H in an anisotropic trap, m = 1, odd in z: a two-sided bound from Temple's inequality, and the terms that raise the lower bound

An electron moves at distance r from a charge 1 fixed at the origin, and at distance ρ from the z axis. A harmonic trap centred on the origin has frequency 0.15 along z and 0.5 across. E is the lowest level with angular momentum 1 about the z axis that is odd in z. In atomic units
  H = −∇²/2 + V, with V = −1/r + ρ²/8 + 9z²/800.
The task is to bound E from both sides, without a basis set. Proved bounds are rounded outwards at each step, starting from unrounded values. The window and the final percentages come from the printed energies, and a number after “at most” is rounded up.

The configurations are 0 ≤ ρ ≤ r, and V = −1/r + 9r²/800 + 91ρ²/800. The lowest state is unique and has no nodes beyond those that its symmetry forces, so it is χ times a function of r and ρ, where χ = (x + iy)z. As ∇²χ = 0, ∇²(χf) = χΔf, where Δf = ∇²f + 2∇χ·∇f/χ. Then
  |∇r|² = 1, |∇ρ|² = 1, ∇r·∇ρ = ρ/r, Δr = 6/r, Δρ = 3/ρ.

Let E₁ be the next level among states of this form, or the start of their continuum if there is none. On these states (H − E)(H − E₁) ≥ 0, as no level lies between. For a trial state with mean ⟨H⟩ < E₁ and variance σ² = ⟨H²⟩ − ⟨H⟩², that gives
  ⟨H⟩ − σ²/(E₁ − ⟨H⟩) ≤ E ≤ ⟨H⟩ (Temple's inequality).
E₁ may be replaced by a proved lower bound that is still above ⟨H⟩, but not by a variational estimate, which is too high. So first bound E₁ from below.

Share the kinetic energy between K = −κ∇²/2 − 1/r and L = −η²∇²/2 + ρ²/8 + 9z²/800, with κ + η² = 1.
Take K first. This is hydrogen-like, with levels −1/(2κn²), and among all states with this symmetry there is one with n = 3 below those with n = 4. So its two lowest levels are at least K₀ = −1/(18κ) and K₁ = −1/(32κ).
Now take L. This is an oscillator with frequencies 0.5η across the axis and 0.15η along it. So its two lowest levels are at least L₀ = 1.225η and L₁ = 1.525η.
By Weyl's inequality, E₁ is at least K₁ + L₀ and at least K₀ + L₁. Scan η from 0 to 0.95 in steps of 0.05. Some of the results, including the best, are:
  η | K₁ + L₀ | K₀ + L₁
  0 | −0.032 | −0.056
  0.3 | 0.333 | 0.396
  0.6 | 0.686 | 0.828
  0.9 | 0.938 | 1.080
  0.85 | 0.928 | 1.096
The best is η = 0.85, which proves E₁ ≥ 1.096.

Another way is to use 1/r ≤ 1/|z|, and leave out the trap along z. The motions along and across the axis then separate. Along it, an odd state vanishes at z = 0, so it obeys the radial equation of a hydrogen-like s state, whose two lowest levels are −1/2 and −1/8. Across it, there is an oscillator of frequency 0.5, whose two lowest levels with this angular momentum are 1 and 2. Exciting one or the other gives at least 0.875 or 1.500, which proves E₁ ≥ 0.875.

The better of these is E₁ ≥ 1.096. Now take ψ = χP exp(−S). For any function g,
  H(χg exp(−S)) = χ(Wg + ∇S·∇g − Δg/2) exp(−S), with W = V + ΔS/2 − |∇S|²/2.
The variance is the mean square of Hψ/ψ − ⟨H⟩, the deviation of the local energy. Each round shows how much of it lies in a few regions, but chooses its term by scanning a fixed list of 19 terms for P and 3 for S, with S limited to three terms in all. A constant in a denominator is tried at two values, and the better is used. Terms are ranked by the lower bound that they give. The best term, one of the next four, the one with the lowest ⟨H⟩ and a few drawn at random are shortlisted and optimized more thoroughly, and the best of them is kept. A large variational calculation, which is no part of the proof, is done first to set the regions and the constants, to measure gains and to judge when to stop.
The tables below are only computed. Those of the shortlists use unrounded values, and leave out near-ties with the best. For each state that is kept, P is optimized again after S is rounded, and ⟨H⟩ and σ² are enclosed by quadrature with rigorous error bounds.

Start with S = 1.3r and P = 1. The local energy is
  W = 2.9/r − 0.845 + 0.01125r² + 0.11375ρ²,
so its mean and variance follow from those of its terms, which are shown rounded:
  term | mean | covariances with the terms so far
  1/r | 0.433333 | 0.03756
  r² | 8.28402 | −0.897, 41.67
  ρ² | 4.73373 | −0.5128, 23.81, 19.61
Then ⟨H⟩ ≈ 1.04332 and σ² ≤ 0.239. Temple's correction is at most 0.239/0.0526 ≤ 4.55, which proves −3.51 ≤ E ≤ 1.0434.

Round 1. Of four regions, which may overlap, those with the most variance are:
  region | probability | share of σ² | mean deviation there
  r < 2 | 27% | 39% | 0.27
  ρ < 1 | 12% | 38% | 0.34
  ρ > 2.5 | 25% | 36% | 0.29
With S = αr, some shortlisted terms for P have these values of ∇S·∇g − Δg/2:
  g = ρ²/(20 + r²): −4/(20 + r²) + 2αρ²/(r(20 + r²)) + 11ρ²/(20 + r²)² − 2αrρ²/(20 + r²)² − 4r²ρ²/(20 + r²)³
  g = 1/(20 + r²): 7/(20 + r²)² − 2αr/(20 + r²)² − 4r²/(20 + r²)³
With all the parameters optimized again for each shortlisted term:
  term | its coefficient | ⟨H⟩ | σ² | lower bound
  ρ²/(20 + r²) in P | −1.8 | 0.9524 | 0.116 | 0.144
  1/(20 + r²) in P | −20 | 0.9825 | 0.0671 | 0.391
  ρ² in S | 0.17 | 0.9079 | 0.0181 | 0.812
Keep ρ² in S. Rounded, S = 0.67r + 0.17ρ² and P = 1.
Then ⟨H⟩ ≈ 0.90806 and σ² ≤ 0.0181. Temple's correction is at most 0.0181/0.187 ≤ 0.0968, which proves 0.8112 ≤ E ≤ 0.9081.

Round 2. Of four regions, which may overlap, those with the most variance are:
  region | probability | share of σ² | mean deviation there
  r < 2 | 13% | 29% | 0.11
  r > 5 | 11% | 47% | 0.23
  ρ > 2.5 | 16% | 32% | 0.03
With S = αr + βρ², some shortlisted terms for P have these values of ∇S·∇g − Δg/2:
  g = r² − ρ²: −3 + 2αr − 2αρ²/r
  g = r³: −12r + 3αr² + 6βrρ²
With all the parameters optimized again for each shortlisted term:
  term | its coefficient | ⟨H⟩ | σ² | lower bound
  r² − ρ² in P | −0.010 | 0.899522 | 0.0106 | 0.8456
  r² in S | 0.075 | 0.887896 | 2.30×10⁻⁴ | 0.88679
  r³ in P | −0.00097 | 0.900389 | 0.0116 | 0.8412
Keep r² in S. Rounded, S = 0.29r + 0.15ρ² + 0.074r² and P = 1.
Then ⟨H⟩ ≈ 0.887884 and σ² ≤ 2.29×10⁻⁴. Temple's correction is at most 2.29×10⁻⁴/0.208 ≤ 0.00111, which proves 0.88677 ≤ E ≤ 0.88789.

Round 3. Of four regions, which may overlap, those with the most variance are:
  region | probability | share of σ² | mean deviation there
  r < 2 | 13% | 21% | −0.003
  ρ < 1 | 11% | 24% | 0.012
  ρ > 2.5 | 15% | 24% | 0.005
With S = αr + βρ² + γr², some shortlisted terms for P have these values of ∇S·∇g − Δg/2:
  g = rρ⁴: −12rρ² − 7ρ⁴/r + 5αρ⁴ + 8βrρ⁴ + 2βρ⁶/r + 10γrρ⁴
  g = rρ²: −4r − 5ρ²/r + 3αρ² + 4βrρ² + 2βρ⁴/r + 6γrρ²
With all the parameters optimized again for each shortlisted term:
  term | its coefficient | ⟨H⟩ | σ² | lower bound
  ρ²/(20 + r²) in P | 0.64 | 0.8877321 | 2.92×10⁻⁵ | 0.887592
  rρ⁴ in P | −0.000057 | 0.8878292 | 1.48×10⁻⁴ | 0.887116
  ρ⁴/(5 + r)² in P | −0.028 | 0.8878748 | 1.85×10⁻⁴ | 0.886988
  rρ² in P | −0.0027 | 0.8877540 | 6.03×10⁻⁵ | 0.887464
Keep ρ²/(20 + r²) in P. Rounded, S = 0.33r + 0.167ρ² + 0.066r² and P = 1 + 0.62ρ²/(20 + r²).
Then ⟨H⟩ ≈ 0.8877325 and σ² ≤ 2.97×10⁻⁵. Temple's correction is at most 2.97×10⁻⁵/0.208 ≤ 1.43×10⁻⁴, which proves 0.887589 ≤ E ≤ 0.887733.

Round 4. Of four regions, which may overlap, those with the most variance are:
  region | probability | share of σ² | mean deviation there
  r < 2 | 13% | 16% | −0.0015
  ρ < 1 | 11% | 17% | −0.0012
  ρ > 2.5 | 15% | 31% | −0.0005
With S = αr + βρ² + γr², some shortlisted terms for P have these values of ∇S·∇g − Δg/2:
  g = ρ⁴/r: −12ρ²/r + 6ρ⁴/r³ + 3αρ⁴/r² + 8βρ⁴/r − 2βρ⁶/r³ + 6γρ⁴/r
  g = r²: −7 + 2αr + 4βρ² + 4γr²
  g = 1/(20 + r²): 7/(20 + r²)² − 2αr/(20 + r²)² − 4βρ²/(20 + r²)² − 4γr²/(20 + r²)² − 4r²/(20 + r²)³
  g = ρ⁴/r³: −12ρ²/r³ + 15ρ⁴/r⁵ + αρ⁴/r⁴ + 8βρ⁴/r³ − 6βρ⁶/r⁵ + 2γρ⁴/r³
With all the parameters optimized again for each shortlisted term:
  term | its coefficient | ⟨H⟩ | σ² | lower bound
  ρ²/(5 + r²) in P | 0.069 | 0.88772895 | 2.45×10⁻⁵ | 0.887611
  ρ⁴/r in P | 0.0025 | 0.88771463 | 5.83×10⁻⁶ | 0.8876866
  ρ²/(r(5 + r)) in P | 0.065 | 0.88772982 | 2.45×10⁻⁵ | 0.887612
  r² in P | 0.0099 | 0.88772933 | 2.39×10⁻⁵ | 0.8876145
  1/(20 + r²) in P | −1.0 | 0.88773239 | 2.88×10⁻⁵ | 0.887594
  ρ⁴/r³ in P | 0.0098 | 0.88771912 | 1.20×10⁻⁵ | 0.8876614
Keep ρ⁴/r in P. Rounded, S = 0.338r + 0.178ρ² + 0.064r² and P = 1 + 0.85ρ²/(20 + r²) + 0.0024ρ⁴/r.
Then ⟨H⟩ ≈ 0.88771491 and σ² ≤ 5.97×10⁻⁶. Temple's correction is at most 5.97×10⁻⁶/0.208 ≤ 2.88×10⁻⁵, which proves 0.8876861 ≤ E ≤ 0.8877150.

Round 5. Of four regions, which may overlap, those with the most variance are:
  region | probability | share of σ² | mean deviation there
  r < 2 | 13% | 54% | −0.0010
  ρ < 1 | 11% | 32% | 0.0019
  ρ > 2.5 | 15% | 21% | −0.0002
With S = αr + βρ² + γr², some shortlisted terms for P have these values of ∇S·∇g − Δg/2:
  g = ρ²: −4 + 2αρ²/r + 4βρ² + 4γρ²
  g = ρ²/r: −4/r + 4ρ²/r³ + αρ²/r² + 4βρ²/r − 2βρ⁴/r³ + 2γρ²/r
With all the parameters optimized again for each shortlisted term:
  term | its coefficient | ⟨H⟩ | σ² | lower bound
  ρ² in P | −0.012 | 0.88771447 | 5.17×10⁻⁶ | 0.8876896
  ρ²/(2 + r) in P | 0.065 | 0.88771408 | 2.88×10⁻⁶ | 0.8877003
  ρ²/r in P | 0.011 | 0.88771387 | 2.55×10⁻⁶ | 0.8877016
Keep ρ²/r in P. Rounded, S = 0.335r + 0.1776ρ² + 0.0642r² and P = 1 + 0.72ρ²/(20 + r²) + 0.0024ρ⁴/r + 0.011ρ²/r.
Then ⟨H⟩ ≈ 0.88771392 and σ² ≤ 2.60×10⁻⁶. Temple's correction is at most 2.60×10⁻⁶/0.208 ≤ 1.25×10⁻⁵, which proves 0.8877014 ≤ E ≤ 0.8877140.
Only five rounds were planned, so stop here.

The window is 1.3×10⁻⁵ wide. The large variational calculation gives E ≈ 0.8877126 and E₁ ≤ 1.272 (computed). So 89% of the window lies below E, and a better bound on E₁ could cut Temple's correction by at most 46%.